Temple's bound as a function of the coupling for a three-term power-law potential in three dimensions

(a) A particle in three dimensions has H = −∇² + V with V = −2/r + gP and P = r² − 2r (ħ²/2m = 1). E₀ is its lowest energy. Enclose E₀ by explicit functions of a small g ≥ 0.
(b) As in (a), with V = −4/r + gP.

Bounds are rounded outwards (lower ones down, upper ones up). Percentage gaps come from the rounded numbers as printed.

(a) The ground state has no node, so work among radial states. Here ∇²ψ = ψ″ + 2ψ′/r, with weight r².

At g = 0, φ = e^(−r) has energy −1 and the next level is −1/4. As
  P + 1 = r² − 2r + 1 = (r − 1)² ≥ 0
the next level stays at or above −1/4 − g. Averaging over the normalized φ², ⟨rⁿ⁺¹⟩/⟨rⁿ⟩ = (n + 3)/2, so ⟨r⟩ = 3/2, ⟨r²⟩ = 3, ⟨r³⟩ = 15/2, ⟨r⁴⟩ = 45/2, ⟨r⁵⟩ = 315/4, ⟨r⁶⟩ = 315, ⟨r⁷⟩ = 2835/2, ⟨r⁸⟩ = 14175/2, ⟨r⁹⟩ = 155925/4 and ⟨r¹⁰⟩ = 467775/2. Then
  ⟨P⟩ = ⟨r² − 2r⟩ = 3 − 3 = 0
  ⟨P²⟩ = ⟨r⁴ − 4r³ + 4r²⟩ = 45/2 − 30 + 12 = 9/2
so for g < 3/4, Temple's inequality puts E₀ between η = −1 and η − (9/2)g²/(3/4 − g).

The state ψ = (1 + gh)φ with h = 5/4 − r³/6 has ⟨h⟩ = 0 and cancels the first order, leaving (H − η)ψ = g²Rφ with R = Ph = −r⁵/6 + r⁴/3 + 5r²/4 − 5r/2. Here
  ⟨h²⟩ = ⟨r⁶/36 − 5r³/12 + 25/16⟩ = 35/4 − 25/8 + 25/16 = 115/16
  ⟨R⟩ = ⟨−r⁵/6 + r⁴/3 + 5r²/4 − 5r/2⟩ = −105/8 + 15/2 + 15/4 − 15/4 = −45/8
  ⟨hR⟩ = ⟨r⁸/36 − r⁷/18 − 5r⁵/12 + 5r⁴/6 + 25r²/16 − 25r/8⟩ = 1575/8 − 315/4 − 525/16 + 75/4 + 75/16 − 75/16 = 1665/16
  ⟨R²⟩ = ⟨r¹⁰/36 − r⁹/9 + r⁸/9 − 5r⁷/12 + 5r⁶/3 − 5r⁵/3 + 25r⁴/16 − 25r³/4 + 25r²/4⟩ = 51975/8 − 17325/4 + 1575/2 − 4725/8 + 525 − 525/4 + 1125/32 − 375/8 + 75/4 = 88425/32
So the squared norm is N = 1 + 115g²/16, and the form of H − η is q = 1665g³/16 − 45g²/8. With Δ = 3/4 − g, Temple's inequality reads (Δq − g⁴⟨R²⟩)/(ΔN − q) ≤ E₀ − η ≤ q/N while ΔN > q, that is
  (−135g²/32 + 5355g³/64 − 91755g⁴/32)/(3/4 − g + 705g²/64 − 445g³/4) ≤ E₀ − η ≤ (1665g³/16 − 45g²/8)/(1 + 115g²/16)
Both sides start with the second-order term −45g²/8.

The earlier formula gives the better lower bound at g = 1/26. At three couplings, the best bounds on E₀ and their gap as a share of the second-order term are
g | lower | upper | numerical (uncertified) | size of that term | gap
1/131 | −1.0002939 | −1.0002813 | −1.0002902 | 0.000328 | 3.8%
1/52 | −1.00185 | −1.00133 | −1.00160 | 0.00208 | 25%
1/26 | −1.0094 | −1.0023 | −1.0054 | 0.00832 | 85%

(b) At g = 0, φ = e^(−2r) has energy −4 and the next level is −1. As
  P + 1 = r² − 2r + 1 = (r − 1)² ≥ 0
the next level stays at or above −1 − g. Averaging over the normalized φ², ⟨rⁿ⁺¹⟩/⟨rⁿ⟩ = (n + 3)/4, so ⟨r⟩ = 3/4, ⟨r²⟩ = 3/4, ⟨r³⟩ = 15/16, ⟨r⁴⟩ = 45/32, ⟨r⁵⟩ = 315/128, ⟨r⁶⟩ = 315/64, ⟨r⁷⟩ = 2835/256, ⟨r⁸⟩ = 14175/512, ⟨r⁹⟩ = 155925/2048 and ⟨r¹⁰⟩ = 467775/2048. Then
  ⟨P⟩ = ⟨r² − 2r⟩ = 3/4 − 3/2 = −3/4
  ⟨P²⟩ = ⟨r⁴ − 4r³ + 4r²⟩ = 45/32 − 15/4 + 3 = 21/32
so for g < 12, Temple's inequality puts E₀ between η = −4 − 3g/4 and η − (3/32)g²/(3 − g/4).

The state ψ = (1 + gh)φ with h = −r³/12 + r²/8 − 1/64 has ⟨h⟩ = 0 and cancels the first order, leaving (H − η)ψ = g²Rφ with R = (P + 3/4)h = −r⁵/12 + 7r⁴/24 − 5r³/16 + 5r²/64 + r/32 − 3/256. Here
  ⟨h²⟩ = ⟨r⁶/144 − r⁵/48 + r⁴/64 + r³/384 − r²/256 + 1/4096⟩ = 35/1024 − 105/2048 + 45/2048 + 5/2048 − 3/1024 + 1/4096 = 19/4096
  ⟨R⟩ = ⟨−r⁵/12 + 7r⁴/24 − 5r³/16 + 5r²/64 + r/32 − 3/256⟩ = −105/512 + 105/256 − 75/256 + 15/256 + 3/128 − 3/256 = −9/512
  ⟨hR⟩ = ⟨r⁸/144 − 5r⁷/144 + r⁶/16 − 17r⁵/384 + r⁴/384 + 5r³/512 − 11r²/4096 − r/2048 + 3/16384⟩ = 1575/8192 − 1575/4096 + 315/1024 − 1785/16384 + 15/4096 + 75/8192 − 33/16384 − 3/8192 + 3/16384 = 279/16384
  ⟨R²⟩ = ⟨r¹⁰/144 − 7r⁹/144 + 79r⁸/576 − 25r⁷/128 + 53r⁶/384 − 11r⁵/384 − 83r⁴/4096 + 25r³/2048 − 7r²/8192 − 3r/4096 + 9/65536⟩ = 51975/32768 − 121275/32768 + 124425/32768 − 70875/32768 + 5565/8192 − 1155/16384 − 3735/131072 + 375/32768 − 21/32768 − 9/16384 + 9/65536 = 14427/131072
So the squared norm is N = 1 + 19g²/4096, and the form of H − η is q = 279g³/16384 − 9g²/512. With Δ = 3 − g/4, Temple's inequality reads (Δq − g⁴⟨R²⟩)/(ΔN − q) ≤ E₀ − η ≤ q/N while ΔN > q, that is
  (−27g²/512 + 909g³/16384 − 14985g⁴/131072)/(3 − g/4 + 129g²/4096 − 149g³/8192) ≤ E₀ − η ≤ (279g³/16384 − 9g²/512)/(1 + 19g²/4096)
Both sides start with the second-order term −9g²/512.

At three couplings, the last bounds on E₀ and their gap as a share of the second-order term are
g | lower | upper | numerical (uncertified) | size of that term | gap
1/7 | −4.1074674 | −4.1074519 | −4.1074621 | 0.000359 | 4.3%
1/3 | −4.25179 | −4.25132 | −4.25155 | 0.00195 | 24%
2/3 | −4.5105 | −4.5027 | −4.5053 | 0.00781 | 99.9%